The order of the low levels of Li₂H₂⁶⁺ (line with spacings R, 3R/2 and R, R = 1.25 bohr)

Two electrons move in the continuum around fixed nuclei: H(1), Li(1), Li(2) and H(2) lie on a line in that order, with spacings R, 3R/2 and R, where R = 1.25. In atomic units Ĥ = h₁ + h₂ + 1/r₁₂, with h = −∇²/2 − 1/r_H(1) − 3/r_Li(1) − 3/r_Li(2) − 1/r_H(2). Energies omit the nuclear repulsion, 2·3/1.25 + 9/1.875 + 2·3/3.125 + 1/4.375 ≈ 11.749. The point group is D∞h, of whose rotations about the z axis only multiples of 45° are used to sort the states. Levels are numbered 1¹Σg⁺, 2¹Σg⁺, … in each sector. How much of their order can be proved?

Bounds are rounded outwards (lower ones down, upper ones up). Gaps come from the printed numbers.

The states of h below −1.72 are counted by the eigenvalues above 1 of its Birman–Schwinger kernel. Expanding that in 2024 Sturmians, with a bound on the rest, shows that eigenvalue number 24 is at most 0.957, so there are only 23: 5×σg + 4×σu + 3×πu + 2×πg + δg + δu. Gaussian orbitals |i⟩ approximate those, and 2×σg + πu + σu + πg more allow for correlation. Bounds on their residuals prove h ≥ Σ eᵢ|i⟩⟨i| − 1.72(1 − P), where P projects on all 30. These are the main ones used below, with their radius about the centre of charge, their mean inverse distance from each kind of centre (which shows where they sit) and their e:

orbital | √⟨r²⟩ | ⟨1/r_H(1)⟩ | ⟨1/r_Li(1)⟩ | e
1σg | 1.06 | 0.55 | 1.73 | −7.334
1σu | 1.11 | 0.57 | 1.82 | −7.111
2σg | 1.55 | 0.67 | 0.84 | −3.950
1πu | 1.50 | 0.45 | 0.74 | −3.636
2σu | 2.2 | 0.85 | 0.69 | −3.488
3σg | 2.0 | 0.55 | 0.78 | −3.344
1πg | 1.8 | 0.50 | 0.69 | −3.027

Without repulsion a configuration has its bare energy, the sum of its e. A state with an electron outside P is only known to lie above −7.334 − 1.72 = −9.054, a ceiling on every bound from these orbitals. Bazley's projection restores part of the repulsion: by Cauchy–Schwarz, 1/r₁₂ is at least the operator that is (Q r₁₂ Q)⁻¹ on a set Q of configurations and 0 elsewhere, so that replacement lowers every level. Here Q holds all 900 products, and the true Ĥ in the same space gives upper bounds (29 s). Each gap is relative to the level's distance below the one-electron ion at −7.333.

level | leading configuration (uncertified) | its bare energy | lower | upper | gap
1¹Σg⁺ | (1σg)² 67% | −7.334 − 7.334 = −14.668 | −13.958 | −13.943 | 0.23%
1³Σu⁺ | 1σg 1σu over 99% | −7.334 − 7.111 = −14.445 | −13.912 | −13.903 | 0.14%
1¹Σu⁺ | 1σg 1σu 97% | −7.334 − 7.111 = −14.445 | −12.907 | −12.692 | 4.0%
2¹Σg⁺ | (1σu)² 65% | −7.111 − 7.111 = −14.222 | −12.849 | −12.647 | 3.8%
1³Σg⁺ | 1σg 2σg 87% | −7.334 − 3.950 = −11.284 | −10.667 | −10.645 | 0.66%
3¹Σg⁺ | 1σg 2σg 76% | −7.334 − 3.950 = −11.284 | −10.593 | −10.542 | 1.6%
2³Σu⁺ | 1σu 2σg 58% | −7.111 − 3.950 = −11.061 | −10.493 | −10.476 | 0.54%
2¹Σu⁺ | 1σu 2σg 45% | −7.111 − 3.950 = −11.061 | −10.487 | −10.463 | 0.77%
1³Πu | 1σg 1πu 95% | −7.334 − 3.636 = −10.970 | −10.362 | −10.345 | 0.56%
1¹Πu | 1σg 1πu 92% | −7.334 − 3.636 = −10.970 | −10.311 | −10.286 | 0.85%
3³Σu⁺ | 1σg 2σu 54% | −7.334 − 3.488 = −10.822 | −10.226 | −10.189 | 1.3%
2³Σg⁺ | 1σg 3σg 65% | −7.334 − 3.344 = −10.678 | −10.185 | −10.157 | 0.99%
1¹Πg | 1σu 1πu 79% | −7.111 − 3.636 = −10.747 | −10.159 | −10.144 | 0.53%
1³Πg | 1σu 1πu 86% | −7.111 − 3.636 = −10.747 | −10.156 | −10.141 | 0.53%
4¹Σg⁺ | 1σg 3σg 47% | −7.334 − 3.344 = −10.678 | −10.155 | −10.082 | 2.7%
3¹Σu⁺ | 1σu 2σg 49% | −7.111 − 3.950 = −11.061 | −10.143 | −10.060 | 3.0%
3³Σg⁺ | 1σu 2σu 67% | −7.111 − 3.488 = −10.599 | −9.965 | −9.940 | 0.96%
4³Σu⁺ | 1σu 3σg 90% | −7.111 − 3.344 = −10.455 | −9.879 | −9.854 | 0.99%
5¹Σg⁺ | 1σu 2σu 54% | −7.111 − 3.488 = −10.599 | −9.851 | −9.768 | 3.4%
4¹Σu⁺ | 1σu 3σg 77% | −7.111 − 3.344 = −10.455 | −9.782 | −9.695 | 3.7%
2³Πg | 1σg 1πg 84% | −7.334 − 3.027 = −10.361 | −9.735 | −9.706 | 1.2%
2¹Πg | 1σg 1πg 75% | −7.334 − 3.027 = −10.361 | −9.666 | −9.614 | 2.3%

The same calculation puts every other level at −9.545 or above, so exactly 9·1 + 3·2 + 7·3 + 3·6 = 54 states lie lower, counting each level's spin and spatial degeneracy. The proved order is 1¹Σg⁺ < 1³Σu⁺ < {1¹Σu⁺, 2¹Σg⁺} < 1³Σg⁺ < 3¹Σg⁺ < {2³Σu⁺, 2¹Σu⁺} < 1³Πu < 1¹Πu < 3³Σu⁺ < {2³Σg⁺, 1¹Πg, 1³Πg, 4¹Σg⁺, 3¹Σu⁺} < 3³Σg⁺ < 4³Σu⁺ < {5¹Σg⁺, 4¹Σu⁺, 2³Πg} < 2¹Πg, with chains of overlapping enclosures in braces. Within braces, 2³Σg⁺ lies below 1³Πg, 4¹Σg⁺ and 3¹Σu⁺; 1¹Πg lies below 3¹Σu⁺; 5¹Σg⁺ lies below 2³Πg. Repulsion puts 4³Σu⁺ below 5¹Σg⁺, although 1σu 3σg starts 0.144 above 1σu 2σu.

Separate Temple–Lehmann bounds with correlated Gaussians narrow 1¹Σg⁺ to [−13.9449211, −13.9449043], 1³Σu⁺ to [−13.9042731, −13.9042545], 1¹Σu⁺ to [−12.7169125, −12.7169016] and 2¹Σg⁺ to [−12.668854, −12.668801]. That sharpens the order to 1¹Σg⁺ < 1³Σu⁺ < 1¹Σu⁺ < 2¹Σg⁺ < 1³Σg⁺ < 3¹Σg⁺ < {2³Σu⁺, 2¹Σu⁺} < 1³Πu < 1¹Πu < 3³Σu⁺ < {2³Σg⁺, 1¹Πg, 1³Πg, 4¹Σg⁺, 3¹Σu⁺} < 3³Σg⁺ < 4³Σu⁺ < {5¹Σg⁺, 4¹Σu⁺, 2³Πg} < 2¹Πg. Within braces, 2³Σg⁺ lies below 1³Πg, 4¹Σg⁺ and 3¹Σu⁺; 1¹Πg lies below 3¹Σu⁺; 5¹Σg⁺ lies below 2³Πg.

Where one configuration makes up at least half of both a triplet and a singlet of the same symmetry, the best of these enclosures test Hund's rule. The means are those of the pure configuration in each spin:

configuration | levels | ⟨r₁₂⟩ | ⟨1/r₁₂⟩ | singlet − triplet | lower level
1σg 1σu | 1³Σu⁺, 1¹Σu⁺ | 1.96, 0.727 | 0.544, 1.88 | [1.1873420, 1.1873715] | triplet
1σg 2σg | 1³Σg⁺, 3¹Σg⁺ | 1.72, 1.64 | 0.718, 0.894 | [0.052, 0.125] | triplet
1σg 1πu | 1³Πu, 1¹Πu | 1.76, 1.65 | 0.673, 0.780 | [0.034, 0.076] | triplet
1σu 1πu | 1³Πg, 1¹Πg | 1.74, 1.72 | 0.681, 0.749 | [−0.018, 0.012] | undecided
1σu 2σu | 3³Σg⁺, 5¹Σg⁺ | 2.26, 2.21 | 0.567, 0.683 | [0.089, 0.197] | triplet
1σu 3σg | 4³Σu⁺, 4¹Σu⁺ | 2.09, 2.06 | 0.579, 0.724 | [0.072, 0.184] | triplet
1σg 1πg | 2³Πg, 2¹Πg | 1.96, 1.93 | 0.631, 0.709 | [0.040, 0.121] | triplet